The magnetization curve of the spin-(1, ½, 1) XXZ double comb

Each cell n ∈ ℤ has spins aₙ, bₙ and cₙ of lengths 1, ½ and 1 (ħ = 1), and

H = H₀ − h Sᶻ_total, with H₀ = Σₙ [bˣₙbˣₙ₊₁ + bʸₙbʸₙ₊₁ − 0.5 bᶻₙbᶻₙ₊₁ + 1.5 (aˣₙbˣₙ + aʸₙbʸₙ + bˣₙcˣₙ + bʸₙcʸₙ) − 0.75 (aᶻₙbᶻₙ + bᶻₙcᶻₙ)].

Bound M, the ground state's Sᶻ per cell, for h ≥ 0.

Bounds on energies, M and h are rounded outwards (lower ones down, upper ones up). Widths come from the printed bounds.

Let e(h) be the ground-state energy per cell. At h = 0.6, the translates of

K = bˣ₁bˣ₂ + bʸ₁bʸ₂ − 0.5 bᶻ₁bᶻ₂ + 0.75 (aˣ₁bˣ₁ + aʸ₁bʸ₁) + 0.75 (aˣ₂bˣ₂ + aʸ₂bʸ₂) + 1.5 (bˣ₁cˣ₁ + bʸ₁cʸ₁) − 0.4 aᶻ₁bᶻ₁ − 0.35 aᶻ₂bᶻ₂ − 0.75 bᶻ₁cᶻ₁ − 0.3 aᶻ₁ − 0.3 aᶻ₂ − 0.4 bᶻ₁ − 0.2 bᶻ₂ − 0.6 cᶻ₁

add up to H. The lowest sectors of K begin at −2.274 for total Sᶻ = 1 (22 states), −2.476 for 2 (13), −2.521 for 3 (5) and −2.375 for 4 (1). So e(0.6) ≥ −2.521.

Below, L ≤ e comes in the same way from clusters of up to seven spins, with the best added operator that cancels between translates. These are separate certificates, which are not printed, and L(0.6) = −2.485 improves on the bound from K. A matrix-product state with ⟨H₀⟩ ≤ ε and magnetization m (both rounded safely) gives e ≤ U = ε − hm, rounded up. Reversing all spins shows that M ≥ 0 for h > 0. A ground state at h is a trial state at h′, so (h′ − h)M ≤ U(h) − L(h′), and the best h′ on each side gives the last column. A cluster certificate proves M = 2.5 for h > 0.845.

h | ε | m | U | L | proved M
0 | −1.8392 | 0 | −1.8392 | −1.858 | within ±0.40
0.1 | −1.8192 | 0.4044 | −1.8596 | −1.879 | 0.01 to 0.80
0.2 | −1.7628 | 0.7812 | −1.919 | −1.939 | 0.40 to 1.16
0.3 | −1.678 | 1.1223 | −2.0146 | −2.035 | 0.75 to 1.48
0.4 | −1.5793 | 1.4059 | −2.1416 | −2.162 | 1.06 to 1.72
0.5 | −1.4834 | 1.6192 | −2.293 | −2.314 | 1.31 to 1.92
0.6 | −1.3591 | 1.8452 | −2.4662 | −2.485 | 1.52 to 2.15
0.7 | −1.214 | 2.0684 | −2.6618 | −2.689 | 1.76 to 2.32
0.8 | −1.035 | 2.3066 | −2.8802 | −2.895 | 1.97 to 2.45
0.9 | −0.875 | 2.5 | −3.125 | −3.125 | 2.5

The trial magnetization rises at every step of this grid until it saturates.

At h = 0.4, the rows 0.3 and 0.6 give (−2.035 + 2.1416)/0.1 ≤ M ≤ (−2.1416 + 2.485)/0.2. That interval depends on the cluster (a run of sites in the order a₁, b₁, c₁, a₂, …) as follows.

best of up to three clusters of each length, by the sum of both L | L(0.3) | L(0.6) | M(0.4) | width, as a part of saturation | time
b₁…b₂ | −2.179 | −2.552 | 0 to 2.06 | 82% | 0.06 s
a₁…b₂ | −2.069 | −2.521 | 0.72 to 1.90 | 47% | 0.1 s
a₁…c₂ | −2.049 | −2.498 | 0.92 to 1.79 | 35% | 0.2 s
first table (up to 7 spins) | −2.035 | −2.485 | 1.06 to 1.72 | 26% | 4 s

The rounded table can't prove an exactly flat plateau, but it limits how wide one can be. A state of magnetization M has ⟨H₀⟩ ≥ L + hM for every row of the first table. To be a ground state it must lie at or below every trial energy, which is possible only between the fields listed here for chosen values of M.

M | ⟨H₀⟩ ≥ | lowest h | highest h
1/2 | −1.829 | (−1.829 + 1.8392)/0.5 ≥ 0.02 | (−1.7628 + 1.829)/(0.7812 − 0.5) ≤ 0.24
3/2 | −1.562 | (−1.562 + 1.678)/(1.5 − 1.1223) ≥ 0.30 | (−1.3591 + 1.562)/(1.8452 − 1.5) ≤ 0.59